Bounds on the lowest ²Σu⁺ and ⁴Πg levels of Li₂H⁴⁺ (line, R = 0.6 bohr)

Three electrons move in the continuum around fixed nuclei: Li(1), H and Li(2) lie on a line in that order, with spacing R, where R = 0.6. In atomic units Ĥ = h₁ + h₂ + h₃ + 1/r₁₂ + 1/r₁₃ + 1/r₂₃, with h = −∇²/2 − 3/r_Li(1) − 1/r_H − 3/r_Li(2). Energies omit the nuclear repulsion, 2·3/0.6 + 9/1.2 = 17.5. The point group is D∞h, of whose rotations about the z axis only multiples of 45° are used to sort the states. In each of the sectors ²Σu⁺ (transforming like z) and ⁴Πg (transforming like xz), the levels are E₀ ≤ E₁ ≤ …, with each multiplet counted once. Enclose E₀.

Bounds are rounded outwards (lower ones and ρ down, upper ones up). Percentage gaps come from the printed numbers.

The simplest bound unites the centres. With the hydrogen-like g_A = −∇²/2 − 7/r_A, h = (3/7)g_Li(1) + (1/7)g_H + (3/7)g_Li(2), so dropping the repulsion and filling each g's shells gives at least −55.125 for doublets (1s² 2s) and −36.75 for quartets (1s 2s 2p). The states of h below −1.25 are counted by the eigenvalues above 1 of its Birman–Schwinger kernel. Expanding that in 1950 Sturmians, with a bound on the rest, shows that eigenvalue number 30 is at most 0.97, so there are only 29: 5×σg + 4×σu + 4×πu + 2×πg + 2×δg + δu + φu. Gaussian orbitals |i⟩ approximate those, and 2×σg + πg + σu + πu more allow for correlation. Bounds on their residuals prove h ≥ Σ eᵢ|i⟩⟨i| − 1.25(1 − P), where P projects on all 36. These are the main ones used below, with their radius about the centre of charge, their mean inverse distance from each kind of centre (which shows where they sit) and their e:

orbital | √⟨r²⟩ | ⟨1/r_Li(1)⟩ | ⟨1/r_H⟩ | e
1σg | 0.659 | 1.94 | 2.10 | −9.471
1σu | 0.796 | 2.14 | 1.50 | −7.773
1πu | 1.12 | 1.00 | 1.14 | −4.352
2σg | 1.31 | 1.11 | 1.37 | −3.755
3σg | 1.5 | 0.97 | 0.87 | −3.411
2σu | 1.9 | 0.77 | 0.68 | −2.885
1πg | 1.6 | 0.80 | 0.77 | −2.803
1δg | 1.9 | 0.62 | 0.66 | −2.398
2πu | 2.4 | 0.54 | 0.59 | −2.173
3πu | 2.6 | 0.47 | 0.46 | −1.587
4πu | 4.1 | 0.33 | 0.36 | −1.294

Without repulsion a configuration has its bare energy, the sum of its e. Bazley's projection restores part of the repulsion: by Cauchy–Schwarz, 1/r₁₂ is at least the operator that is (Q r₁₂ Q)⁻¹ on a set Q of orbital pairs and 0 elsewhere. One use of it is to split Ĥ into pairs, as half the sum of hᵢ + hⱼ + 2/rᵢⱼ. Each term is then above −15.450 (³Σu⁺) as a triplet and −16.331 (¹Σg⁺) as a singlet. That gives (3/4)(−15.450 − 16.331) ≥ −23.836 for doublets, which have on average 3/2 pairs of each kind, and (3/2)(−15.450) ≥ −23.175 for quartets, whose three pairs are all triplets. With the three projected repulsions kept together, a state with an electron outside P is only known to lie above the other two electrons' bound plus that electron's −1.25. That is a ceiling on the bounds, at −17.559 − 1.25 = −18.809 for doublets and −16.334 − 1.25 = −17.584 for quartets. With all pairs in Q, the sectors with the lowest bounds are:

sector | lowest configuration | bare | configurations | E₀ ≥
²Σu⁺ | (1σg)² 1σu | −9.471 − 9.471 − 7.773 = −26.715 | 840 | −23.088
²Σg⁺ | 1σg (1σu)² | −9.471 − 7.773 − 7.773 = −25.017 | 863 | −21.521
²Πu | (1σg)² 1πu | −9.471 − 9.471 − 4.352 = −23.294 | 1303 | −20.166
²Πg | (1σg)² 1πg | −9.471 − 9.471 − 2.803 = −21.745 | 1259 | −19.079
²Δg | (1σg)² 1δg | −9.471 − 9.471 − 2.398 = −21.340 | 983 | −18.868
⁴Πg | 1σg 1σu 1πu | −9.471 − 7.773 − 4.352 = −21.596 | 598 | −18.996
⁴Σu⁺ | 1σg 1σu 2σg | −9.471 − 7.773 − 3.755 = −20.999 | 358 | −18.579
⁴Σg⁺ | 1σg 1σu 2σu | −9.471 − 7.773 − 2.885 = −20.129 | 342 | −18.068
⁴Πu | 1σg 1σu 1πg | −9.471 − 7.773 − 2.803 = −20.047 | 592 | −17.854
⁴Δu | 1σg 1σu 1δg | −9.471 − 7.773 − 2.398 = −19.642 | 440 | −17.654

The next bare energies in ²Σu⁺ are (1σg)² 2σu at −21.827, 1σg 1σu 2σg at −20.999 and 1σg 1σu 3σg at −20.655. The next bare energies in ⁴Πg are 1σg 1σu 2πu at −19.417, 1σg 1σu 3πu at −18.831 and 1σg 1σu 4πu at −18.538. With Q limited to pairs of the lowest orbitals (14 s in all), the ceiling and the first two levels' bounds are:

orbitals | ²Σu⁺ ceiling | E₀ ≥ | E₁ ≥ | ⁴Πg ceiling | E₀ ≥ | E₁ ≥
2 | −18.941 | −23.433 | −20.577 | −17.661 | −20.764 | −18.585
4 | −18.931 | −23.423 | −20.567 | −17.661 | −19.199 | −18.585
5 | −18.904 | −23.354 | −20.540 | −17.627 | −19.164 | −18.551
7 | −18.893 | −23.302 | −19.431 | −17.622 | −19.149 | −18.546
13 | −18.888 | −23.291 | −19.422 | −17.620 | −19.093 | −17.958
18 | −18.880 | −23.271 | −19.404 | −17.614 | −19.085 | −17.821
29 | −18.877 | −23.260 | −19.390 | −17.612 | −19.070 | −17.633
31 | −18.840 | −23.190 | −19.341 | −17.599 | −19.053 | −17.618
36 | −18.809 | −23.088 | −19.281 | −17.584 | −18.996 | ceiling

For a normalized ψ of K symmetrized correlated Gaussians, λ = ⟨Ĥ⟩ is an upper bound and r = (Ĥ − λ)ψ is the residual. If λ < ρ ≤ E₁, then (Ĥ − E₀)(Ĥ − ρ) ≥ 0, which gives Temple's E₀ ≥ λ − ‖r‖²/(ρ − λ). Even with half its kinetic energy, h is certified to stay above −14.2. So with T the electrons' kinetic energy and any s > 0, Ĥ + c ≥ (T + s)/2 for c = 42.6 + s/2. Dividing the product by Ĥ + c discounts the residual's short wavelengths, and gives the weighted bound E₀ ≥ λ − μ(ρ + c)/(ρ − λ) for a certified μ ≥ 2⟨r|(T + s)⁻¹|r⟩. Both norms are rounded up far enough to cover the rounding of λ.

²Σu⁺ has ρ = −19.281, s = 10 and c = 47.6:

K | λ | ‖r‖² | μ | Temple's bound | weighted bound | seconds
4 | −22.658 | 44.9 | 0.382 | −36.0 | −25.862 | 0.1
8 | −22.810 | 36.2 | 0.176 | −33.1 | −24.223 | 0.3
16 | −22.880 | 21.5 | 0.0630 | −28.86 | −23.376 | 0.7
32 | −22.904 | 12.8 | 0.0191 | −26.44 | −23.054 | 2.1
64 | −22.9115 | 6.33 | 0.00458 | −24.66 | −22.9473 | 8.3
128 | −22.91305 | 3.13 | 0.000854 | −23.775 | −22.91971 | 34
256 | −22.91333 | 1.54 | 0.000157 | −23.338 | −22.91456 | 130

In the last row ρ − λ = 3.63233, so the weighted bound subtracts 0.000157·28.319/3.63233 ≤ 0.00123.

⁴Πg has ρ = −17.584, s = 10 and c = 47.6 (its Gaussians also reach ⁴Φg, which Bazley's bound puts above −17.584):

K | λ | ‖r‖² | μ | Temple's bound | weighted bound | seconds
4 | −18.789 | 35.3 | 0.241 | −48.1 | −24.793 | 0.2
8 | −18.898 | 22.2 | 0.0913 | −35.8 | −20.984 | 0.6
16 | −18.936 | 14.5 | 0.0299 | −29.7 | −19.600 | 1.8
32 | −18.948 | 8.98 | 0.00966 | −25.54 | −19.161 | 5.5
64 | −18.9524 | 4.97 | 0.00243 | −22.59 | −19.0058 | 20
128 | −18.9533 | 2.35 | 0.000522 | −20.67 | −18.9648 | 72
256 | −18.95348 | 1.73 | 0.000148 | −20.22 | −18.95673 | 300

In the last row ρ − λ = 1.36948, so the weighted bound subtracts 0.000148·30.016/1.36948 ≤ 0.00325.

Here are the lower bounds together. In brackets is each one's gap to the best upper bound, relative to the ionization energy (the ion's ground energy, from a separate trial function, less this level's upper bound: −17.495 + 22.913 = 5.418 for ²Σu⁺) and the mean electron repulsion (2.510 for ⁴Πg).

method | ²Σu⁺ | ⁴Πg
united centres | −55.125 (595%) | −36.75 (709%)
bare | −26.715 (70%) | −21.596 (105%)
pairs | −23.836 (17%) | −23.175 (168%)
Bazley, 36 orbitals | −23.088 (3.2%) | −18.996 (1.7%)
Temple | −23.338 (7.8%) | −20.22 (50%)
weighted | −22.91456 (0.023%) | −18.95673 (0.13%)
E₀ ∈ | [−22.91456, −22.91333] | [−18.95673, −18.95348]

⁴Πg − ²Σu⁺ is in [3.95660, 3.96108], and the first row whose bound on ⁴Πg proves that order is "bare". Adding 17.5 for the centres puts ²Σu⁺ above −5.415, at least 6.307 above separated ground-state Li⁺ + Li²⁺ + H⁺ (at most −(3 − 5/16)² − 9/2 ≤ −11.722, by a screened 1s² trial function). Adding 17.5 for the centres puts ⁴Πg above −1.457, at least 8.043 above separated ground-state Li²⁺ + Li²⁺ + H (−9/2 − 9/2 − 1/2 = −9.5). The lowest doublet is ²Σu⁺, as the same methods give ²Σg⁺ ≥ −21.521, ²Πu ≥ −20.166, ²Πg ≥ −19.079 and at least −18.868 in every other sector. The lowest quartet is ⁴Πg, as the same methods give ⁴Σu⁺ ≥ −18.579, ⁴Σg⁺ ≥ −18.068, ⁴Πu ≥ −17.854 and at least −17.654 in every other sector. The last trial functions have these means, which are not bounds (Σ runs over the electrons or their pairs, and equivalent centres are averaged):

state | kinetic energy | r₁₂ | Σ1/rᵢⱼ | Σ1/r_Li(1) | Σ1/r_H
²Σu⁺ | 13.606 | 1.07 | 3.619 | 5.790 | 5.397
⁴Πg | 12.462 | 1.38 | 2.510 | 4.911 | 4.460